H₄³⁺ as a tall trigonal pyramid: a lower bound from the local energy of a combination of Slater functions

An electron moves around these fixed nuclei, with positions (x, y, z) in bohr:
  1: charge 1 at (0, 0, 0.75)
  2: charge 1 at (0.46, 0, −0.25)
  3: charge 1 at (−0.23, 0.4, −0.25)
  4: charge 1 at (−0.23, −0.4, −0.25)
E is the ground-state energy. In atomic units, without the constant repulsion between the nuclei, H = −∇²/2 + V, where V is the sum over the nuclei of −(charge)/(distance from the nucleus). Write Δ for ∇².
A variational calculation with many Gaussians gives E ≈ −3.8174 (computed). The task is to prove a lower bound without a basis set.

Terms that are alike share a coefficient, and are written as sums:
  Σ is over all the nuclei
  Σ_A is over nucleus 1
  Σ_B is over nuclei 2, 3 and 4
  Σ_K is over the pairs (2, 3), (2, 4) and (3, 4), 0.80 apart
  Σ_L is over the pairs (1, 2), (1, 3) and (1, 4), 1.1 apart
  Σ_T is over the triple (2, 3, 4)
Inside a sum, a, b and d are the electron's distances from the first, second and third nucleus. So |∇a| = 1 and Δa = 2/a, and c = ∇a·∇b is the cosine of the angle between the directions to the two nuclei. Also r² = x² + y² + z².

For a positive function P, which may have cusps but no kink across a surface, the local energy of φ = P is
  W = Hφ/φ = V − ΔP/(2P).
For any state ψ, integration by parts gives ⟨ψ|H − W|ψ⟩ = ∫|∇ψ − ψ∇φ/φ|²/2 ≥ 0, so E ≥ inf W (Barta's inequality). If P is a linear combination of fixed functions, W ≥ a given bound is one linear constraint on the coefficients for each point, so the best bound comes from linear programs, and needs no integrals. Only a few constraints are active. Adding a multiple of f to P changes W at the rate ((V − W)f − Δf/2)/P. The sum of these rates, weighted by the active constraints' Lagrange multipliers, is the rate at which the best bound starts to change, so it gives the coefficient's sign. The exception is an f that outgrows P far away, as a negative coefficient would then make P negative. Limits are for ε → 0⁺. Where W diverges, the constraint is that its leading coefficient is not negative, and the rates are those of that coefficient. The rates use the printed coefficients. Multipliers and optimized values are only computed. The multipliers add up to 1, apart from those where W diverges, and negligible ones are left out. “Proved” means that P > 0 and W ≥ the bound were verified for all configurations by interval arithmetic on boxes, with 1/r as a coordinate far away, and with each pole bounded through its coefficient. Proved bounds are rounded down, and the gaps and their percentages come from the bounds and E as printed.

Far away, W tends to −k²/2 if P falls off as exp(−kr), so the bound can only approach E if k ≤ √(−2E) ≈ 2.76. Start with equal orbitals on all the nuclei, P = Σ(exp(−2.3a)). At a nucleus, W has a pole with coefficient 2.3/P minus the charge. For one nucleus of each kind:
  nucleus 1: P ≈ 1.238, coefficient 0.858
  nucleus 2: P ≈ 1.399, coefficient 0.644
No pole is negative, and E ≥ −5.54 is proved, which leaves a gap of 1.7 to the computed E. W is lowest at (0, 0, 0), 0.52 from nuclei 2, 3 and 4, which is constraint (1).

Each new term comes from a scan of simple ones, with exponents and constants sized from the variational calculation. Every candidate in turn is added, with all the coefficients roughly optimized, and is set aside if that fails or makes them very large. One of the rest is picked by how close its bound comes to the computed E, with a penalty for a long formula. The other candidates shown are sampled afterwards, favouring those that gain, but leaving out any that beat it or nearly tie. Pairs of the candidates shown are tried too, though some may be skipped. A pair is kept only if it looks clearly better than those tried that include the term picked and have no tiny coefficient. The search also tries dropping a term that it added earlier. These tries are reported only when they are adopted.

Round 1. About 80 candidates are tried for a term βf, including these:
  f = z exp(−2.3√(0.5 + r²))/(0.5 + r²), Δf = (−11.5z/((0.5 + r²)√(0.5 + r²)) − 10z/(0.5 + r²)² + 5.29r²z/(0.5 + r²)² + 11.5r²z/((0.5 + r²)²√(0.5 + r²)) + 8r²z/(0.5 + r²)³) exp(−2.3√(0.5 + r²)).
  f = exp(−2.3√(0.5 + r²)), Δf = (5.29r²/(0.5 + r²) + 2.3r²/((0.5 + r²)√(0.5 + r²)) − 6.9/√(0.5 + r²)) exp(−2.3√(0.5 + r²)).
  f = Σ_L(b exp(−2.3a)), Δf = Σ_L((2/b − 4.6b/a + 5.29b − 4.6c) exp(−2.3a)). It outgrows P far away, so β ≥ 0.
  f = exp(−4√(0.5 + r²)), Δf = (16r²/(0.5 + r²) + 4r²/((0.5 + r²)√(0.5 + r²)) − 12/√(0.5 + r²)) exp(−4√(0.5 + r²)).
  f = Σ_L(exp(−1.15a − 2.3b)), Δf = Σ_L((−2.3/a − 4.6/b + 1.3225(5 + 4c)) exp(−1.15a − 2.3b)).
  f = Σ_B(exp(−2.3a)/(1 + a)), Δf = Σ_B((−4.6/(a(1 + a)) + 5.29/(1 + a) − 2/(a(1 + a)²) + 4.6/(1 + a)² + 2/(1 + a)³) exp(−2.3a)).
  f = Σ_L(exp(−0.46a − 1.84b)), Δf = Σ_L((−0.92/a − 3.68/b + 0.2116(17 + 8c)) exp(−0.46a − 1.84b)).
With all the coefficients optimized again:
  f | rate at (1) | best β | bound
  z exp(−2.3√(0.5 + r²))/(0.5 + r²) | 0 | no gain (meaning under about 1% of what is left to gain)
  exp(−2.3√(0.5 + r²)) | 0.61 | 4.4 | −4.67
  Σ_L(b exp(−2.3a)) | −1.8 | no gain
  exp(−4√(0.5 + r²)) | 0.38 | 15 | −4.45
  Σ_L(exp(−1.15a − 2.3b)) | 0.83 | 1.5 | −5.23
  Σ_B(exp(−2.3a)/(1 + a)) | −0.26 | −0.42 | −5.41
  Σ_L(exp(−0.46a − 1.84b)) | 0.91 | 5.0 | −5.00
Keep exp(−4√(0.5 + r²)), so that P = Σ(exp(−2.3a)) + β exp(−4√(0.5 + r²)).
With β = 15, E ≥ −4.46 is proved, which leaves a gap of 0.64.
At the optimum, the active constraint is:
  (1) (0, 0, −0.74), 0.67 from nuclei 2, 3 and 4: multiplier 1

Round 2. About 80 candidates are tried for a term γf, including these:
  f = Σ_T(abd exp(−0.77a − 0.77b − 0.77d)).
  f = z exp(−2.3√(0.5 + r²))/(0.5 + r²).
  f = Σ_K((a² − b²) exp(−4a) + (b² − a²) exp(−4b)), Δf = Σ_K((−24a + 8b²/a + 16a² − 16b² + 16bc) exp(−4a) + (8a²/b − 24b − 16a² + 16ac + 16b²) exp(−4b)).
  f = Σ_A(a³ exp(−2.3a)), Δf = Σ_A((12a − 18.4a² + 5.29a³) exp(−2.3a)). It outgrows P far away, so γ ≥ 0.
With all the coefficients optimized again:
  f | rate at (1) | best γ | bound
  Σ_T(abd exp(−0.77a − 0.77b − 0.77d)) | −0.12 | no gain
  z exp(−2.3√(0.5 + r²))/(0.5 + r²) | −0.25 | −0.41 | −4.35
  Σ_K((a² − b²) exp(−4a) + (b² − a²) exp(−4b)) | 1.7 | 0.15 | −4.21
  Σ_A(a³ exp(−2.3a)) | 0.018 | 0.71 | −4.44
Keep Σ_K((a² − b²) exp(−4a) + (b² − a²) exp(−4b)), so that P = Σ(exp(−2.3a)) + β exp(−4√(0.5 + r²)) + γ Σ_K((a² − b²) exp(−4a) + (b² − a²) exp(−4b)).
With γ = 0.15 and β = 7, E ≥ −4.22 is proved, which leaves a gap of 0.40.
At the optimum, the active constraints are:
  (1) (0.35, 0.61, 0.36), 0.80 from nucleus 1: multiplier 0.96
  (2) (−0.31, 0.54, −0.2), 0.17 from nucleus 3: multiplier 0.04

Round 3. About 80 candidates are tried for a term δf, including these:
  f = Σ_A(a exp(−6a)), Δf = Σ_A((2/a − 24 + 36a) exp(−6a)).
  f = Σ_A(a exp(−2.3a)), Δf = Σ_A((2/a − 9.2 + 5.29a) exp(−2.3a)). It outgrows P far away, so δ ≥ 0.
  f = Σ_K(exp(−1.15a − 1.15b)/(a + b)), Δf = Σ_K((−2.3/(a(a + b)) − 2.3/(b(a + b)) + 2.645(1 + c)/(a + b) − 2/(a(a + b)²) − 2/(b(a + b)²) + 4.6(1 + c)/(a + b)² + 4(1 + c)/(a + b)³) exp(−1.15a − 1.15b)).
  f = Σ_A(a exp(−4a)), Δf = Σ_A((2/a − 16 + 16a) exp(−4a)).
  f = Σ_B(exp(−2.3a)), Δf = Σ_B((5.29 − 4.6/a) exp(−2.3a)).
  f = exp(−4√(2 + r²)), Δf = (16r²/(2 + r²) + 4r²/((2 + r²)√(2 + r²)) − 12/√(2 + r²)) exp(−4√(2 + r²)).
With all the coefficients optimized again:
  f | rates at (1), (2) | weighted sum | best δ | bound
  Σ_A(a exp(−6a)) | −0.053, −0.016 | −0.052 | −1.0 | −4.16
  Σ_A(a exp(−2.3a)) | 0.32, −0.34 | 0.29 | 0.14 | −4.18
  Σ_K(exp(−1.15a − 1.15b)/(a + b)) | −0.45, −0.30 | −0.44 | −0.074 | −4.18
  Σ_A(a exp(−4a)) | 0.018, −0.078 | 0.014 | no gain
  Σ_B(exp(−2.3a)) | −0.126, 3.09 | 0.0026 | no gain
  exp(−4√(2 + r²)) | 0.0038, −0.0050 | 0.0034 | 78 | −4.13
Keep exp(−4√(2 + r²)), so that P = Σ(exp(−2.3a)) + β exp(−4√(0.5 + r²)) + γ Σ_K((a² − b²) exp(−4a) + (b² − a²) exp(−4b)) + δ exp(−4√(2 + r²)).
With δ = 80, γ = 0.11 and β = 8, E ≥ −4.15 is proved, which leaves a gap of 0.33.
At the optimum, the active constraints are:
  (1) (0, 0, −0.57), 0.56 from nuclei 2, 3 and 4: multiplier 0.88
  (2) (0.54, 0, −0.18), 0.11 from nucleus 2: multiplier 0.12

Round 4. So far k = 2.3. Try other values in P = Σ(exp(−ka)) + β exp(−4√(0.5 + r²)) + γ Σ_K((a² − b²) exp(−4a) + (b² − a²) exp(−4b)) + δ exp(−4√(2 + r²)), optimizing the coefficients for each:
  k = 1.9: −4.45
  k = 2.2: −4.19
  k = 2.3: −4.13
  k = 2.4: −4.09
  k = 2.5: −4.10
  k = 2.7: −4.36
Keep k = 2.4, so that P = Σ(exp(−2.4a)) + β exp(−4√(0.5 + r²)) + γ Σ_K((a² − b²) exp(−4a) + (b² − a²) exp(−4b)) + δ exp(−4√(2 + r²)).
With δ = 100, γ = 0.13 and β = 6, E ≥ −4.1 is proved, which leaves a gap of 0.28.
At the optimum, the active constraints are:
  (1) (0, 0, −0.56), 0.55 from nucleus 2: multiplier 0.81
  (2) (0.58, 0, −0.17), 0.14 from nucleus 2: multiplier 0.14
  (3) (−1.4, 0, 0.5), 1.4 from nuclei 1, 3 and 4: multiplier 0.05

Round 5. About 80 candidates are tried for a term ηf, including these:
  f = Σ_L(exp(−1.2a − 1.2b)), Δf = Σ_L((−2.4/a − 2.4/b + 2.88(1 + c)) exp(−1.2a − 1.2b)).
  f = Σ_K((a + b)² exp(−1.2a − 1.2b)), Δf = Σ_K((4(a + b)/a − 2.4(a + b)²/a + 4(a + b)/b − 2.4(a + b)²/b + 4(1 + c) − 9.6(1 + c)(a + b) + 2.88(1 + c)(a + b)²) exp(−1.2a − 1.2b)). It outgrows P far away, so η ≥ 0.
  f = Σ_K(exp(−0.48a − 1.92b) + exp(−1.92a − 0.48b)), Δf = Σ_K((−0.96/a − 3.84/b + 0.2304(17 + 8c)) exp(−0.48a − 1.92b) + (−3.84/a − 0.96/b + 0.2304(17 + 8c)) exp(−1.92a − 0.48b)).
  f = Σ_T(exp(−0.8a − 0.8b − 0.8d)).
  f = Σ_L((a − b)² exp(−1.2a − 1.2b)), Δf = Σ_L((4(a − b)/a − 2.4(a − b)²/a − 4(a − b)/b − 2.4(a − b)²/b + 4(1 − c) + 2.88(1 + c)(a − b)²) exp(−1.2a − 1.2b)).
  f = Σ_L(exp(−2.4a − 1.2b)), Δf = Σ_L((−4.8/a − 2.4/b + 1.44(5 + 4c)) exp(−2.4a − 1.2b)).
  f = z exp(−4√(0.5 + r²)), Δf = (16r²z/(0.5 + r²) + 4r²z/((0.5 + r²)√(0.5 + r²)) − 20z/√(0.5 + r²)) exp(−4√(0.5 + r²)).
With all the coefficients optimized again:
  f | rates at (1), (2), (3) | weighted sum | best η | bound
  Σ_L(exp(−1.2a − 1.2b)) | −0.32, −0.45, 0.36 | −0.30 | −0.13 | −4.060
  Σ_K((a + b)² exp(−1.2a − 1.2b)) | −2.4, −6.1, 9.0 | −2.3 | no gain
  Σ_K(exp(−0.48a − 1.92b) + exp(−1.92a − 0.48b)) | 0.42, 2.1, 0.25 | 0.65 | 0.14 | −4.017
  Σ_T(exp(−0.8a − 0.8b − 0.8d)) | 0.29, −0.18, 0.040 | 0.21 | 0.52 | −3.999
  Σ_L((a − b)² exp(−1.2a − 1.2b)) | −0.0062, 1.8, −0.27 | 0.23 | 0.13 | −4.069
  Σ_L(exp(−2.4a − 1.2b)) | −0.18, −0.24, −0.19 | −0.19 | −0.14 | −4.061
  z exp(−4√(0.5 + r²)) | −0.063, −0.0015, 0.00021 | −0.051 | −1.6 | −4.022
Keep Σ_T(exp(−0.8a − 0.8b − 0.8d)), so that P = Σ(exp(−2.4a)) + β exp(−4√(0.5 + r²)) + γ Σ_K((a² − b²) exp(−4a) + (b² − a²) exp(−4b)) + δ exp(−4√(2 + r²)) + η Σ_T(exp(−0.8a − 0.8b − 0.8d)).
With η = 0.5, δ = 110, γ = 0.126 and β = 3.5, E ≥ −4.003 is proved, which leaves a gap of 0.19.
At the optimum, the active constraints are:
  (1) (−1.3, 0, 0.5), 1.3 from nucleus 1: multiplier 0.61
  (2) (0, 0, 0.4), 0.35 from nucleus 1: multiplier 0.22
  (3) (0, 0, −0.4), 0.48 from nucleus 2: multiplier 0.1
  (4) (0.6, 0, −0.1), 0.21 from nucleus 2: multiplier 0.07

Round 6. About 80 candidates are tried for a term ζf, including these:
  f = Σ_L(exp(−1.2a − 1.2b)).
  f = Σ_A(exp(−6a)), Δf = Σ_A((36 − 12/a) exp(−6a)).
  f = Σ_L((b − a) exp(−2.4b)), Δf = Σ_L((−2/a + 2/b − 9.6 + 4.8a/b − 5.76a + 5.76b + 4.8c) exp(−2.4b)).
  f = Σ_K(exp(−2.4a − 1.2b) + exp(−1.2a − 2.4b)), Δf = Σ_K((−4.8/a − 2.4/b + 1.44(5 + 4c)) exp(−2.4a − 1.2b) + (−2.4/a − 4.8/b + 1.44(5 + 4c)) exp(−1.2a − 2.4b)).
  f = z exp(−4√(0.5 + r²)).
With all the coefficients optimized again:
  f | rates at (1), (2), (3), (4) | weighted sum | best ζ | bound
  Σ_L(exp(−1.2a − 1.2b)) | 0.30, 1.1, −0.38, −0.19 | 0.37 | 0.58 | −3.919
  Σ_A(exp(−6a)) | −0.024, −0.31, −0.010, −0.026 | −0.086 | −0.18 | −3.984
  Σ_L((b − a) exp(−2.4b)) | 0.37, 1.5, 0.66, −2.2 | 0.47 | 0.16 | −3.947
  Σ_K(exp(−2.4a − 1.2b) + exp(−1.2a − 2.4b)) | −0.34, −0.77, 1.2, 0.59 | −0.22 | −0.074 | −3.988
  z exp(−4√(0.5 + r²)) | 0.0015, 0.080, −0.065, −0.0047 | 0.012 | 5.1 | −3.968
Keep Σ_L(exp(−1.2a − 1.2b)), so that P = Σ(exp(−2.4a)) + β exp(−4√(0.5 + r²)) + γ Σ_K((a² − b²) exp(−4a) + (b² − a²) exp(−4b)) + δ exp(−4√(2 + r²)) + η Σ_T(exp(−0.8a − 0.8b − 0.8d)) + ζ Σ_L(exp(−1.2a − 1.2b)).
With ζ = 0.6, η = 3.9, δ = 140, γ = −0.005 and β = 5, E ≥ −3.922 is proved, which leaves a gap of 0.10.
At the optimum, the active constraints are:
  (1) (0.32, 0.54, −0.28), 0.56 from nucleus 2: multiplier 0.53
  (2) (0.45, 0, −0.04), 0.21 from nucleus 2: multiplier 0.35
  (3) (0, 0, 0.45), 0.30 from nucleus 1: multiplier 0.1
  (4) (0.4, 0.5, −0.3), 0.51 from nucleus 2: multiplier 0.02

Round 7. The term Σ_K((a² − b²) exp(−4a) + (b² − a²) exp(−4b)) now adds little, as the others alone can reach −3.919.
Drop it, so that P = Σ(exp(−2.4a)) + β exp(−4√(0.5 + r²)) + δ exp(−4√(2 + r²)) + η Σ_T(exp(−0.8a − 0.8b − 0.8d)) + ζ Σ_L(exp(−1.2a − 1.2b)).
With ζ = 0.6, η = 3.9, δ = 136 and β = 5, E ≥ −3.922 is proved, which leaves a gap of 0.10.
At the optimum, the active constraints are:
  (1) (0.3, 0.5, −0.3), 0.53 from nucleus 2: multiplier 0.545
  (2) (0.45, 0, −0.04), 0.21 from nucleus 2: multiplier 0.35
  (3) (0, 0, 0.45), 0.30 from nucleus 1: multiplier 0.1
  (4) (0.5, 0.9, 0.4), 1.1 from nuclei 1, 2 and 3: multiplier 0.005

Round 8. About 80 candidates are tried for a term γf, including these:
  f = z² exp(−2.4√(2 + r²))/(2 + r²), Δf = (2/(2 + r²) − 16.8z²/((2 + r²)√(2 + r²)) − 14z²/(2 + r²)² + 5.76r²z²/(2 + r²)² + 12r²z²/((2 + r²)²√(2 + r²)) + 8r²z²/(2 + r²)³) exp(−2.4√(2 + r²)).
  f = Σ_A(a exp(−4a)).
  f = Σ_K(exp(−2.4b)/(2 + a) + exp(−2.4a)/(2 + b)), Δf = Σ_K((−4.8/(a(2 + b)) + 5.76/(2 + b) − 2/(b(2 + b)²) + 4.8c/(2 + b)² + 2/(2 + b)³) exp(−2.4a) + (−4.8/(b(2 + a)) + 5.76/(2 + a) − 2/(a(2 + a)²) + 4.8c/(2 + a)² + 2/(2 + a)³) exp(−2.4b)).
  f = Σ_L(exp(−1.2a − 2.4b)), Δf = Σ_L((−2.4/a − 4.8/b + 1.44(5 + 4c)) exp(−1.2a − 2.4b)).
  f = Σ_K(b² exp(−2.4a) + a² exp(−2.4b)), Δf = Σ_K((6 − 4.8b²/a + 5.76b² − 9.6bc) exp(−2.4a) + (6 − 4.8a²/b + 5.76a² − 9.6ac) exp(−2.4b)). It outgrows P far away, so γ ≥ 0.
With all the coefficients optimized again:
  f | rates at (1), (2), (3), (4) | weighted sum | best γ | bound
  z² exp(−2.4√(2 + r²))/(2 + r²) | −0.0026, −0.0047, 0.00011, −0.0017 | −0.0031 | −4.7 | −3.906
  Σ_A(a exp(−4a)) | −0.018, −0.042, 0.17, −0.020 | −0.0076 | no gain
  Σ_K(exp(−2.4b)/(2 + a) + exp(−2.4a)/(2 + b)) | −0.026, 0.38, −0.37, −0.10 | 0.081 | 1.6 | −3.888
  Σ_L(exp(−1.2a − 2.4b)) | −0.092, 0.39, 0.31, −0.090 | 0.12 | 0.86 | −3.896
  Σ_K(b² exp(−2.4a) + a² exp(−2.4b)) | −0.99, −0.43, −0.97, 1.0 | −0.78 | no gain
Keep Σ_K(exp(−2.4b)/(2 + a) + exp(−2.4a)/(2 + b)), so that P = Σ(exp(−2.4a)) + β exp(−4√(0.5 + r²)) + δ exp(−4√(2 + r²)) + η Σ_T(exp(−0.8a − 0.8b − 0.8d)) + ζ Σ_L(exp(−1.2a − 1.2b)) + γ Σ_K(exp(−2.4b)/(2 + a) + exp(−2.4a)/(2 + b)).
With γ = 1.6, ζ = 2.4, η = 8, δ = 380 and β = −1.7, E ≥ −3.89 is proved, which leaves a gap of 0.073.

In all, P = Σ(exp(−2.4a)) − 1.7 exp(−4√(0.5 + r²)) + 380 exp(−4√(2 + r²)) + 8 Σ_T(exp(−0.8a − 0.8b − 0.8d)) + 2.4 Σ_L(exp(−1.2a − 1.2b)) + 1.6 Σ_K(exp(−2.4b)/(2 + a) + exp(−2.4a)/(2 + b))
gives E ≥ −3.89. The gap is 1.9% of the binding energy, −E.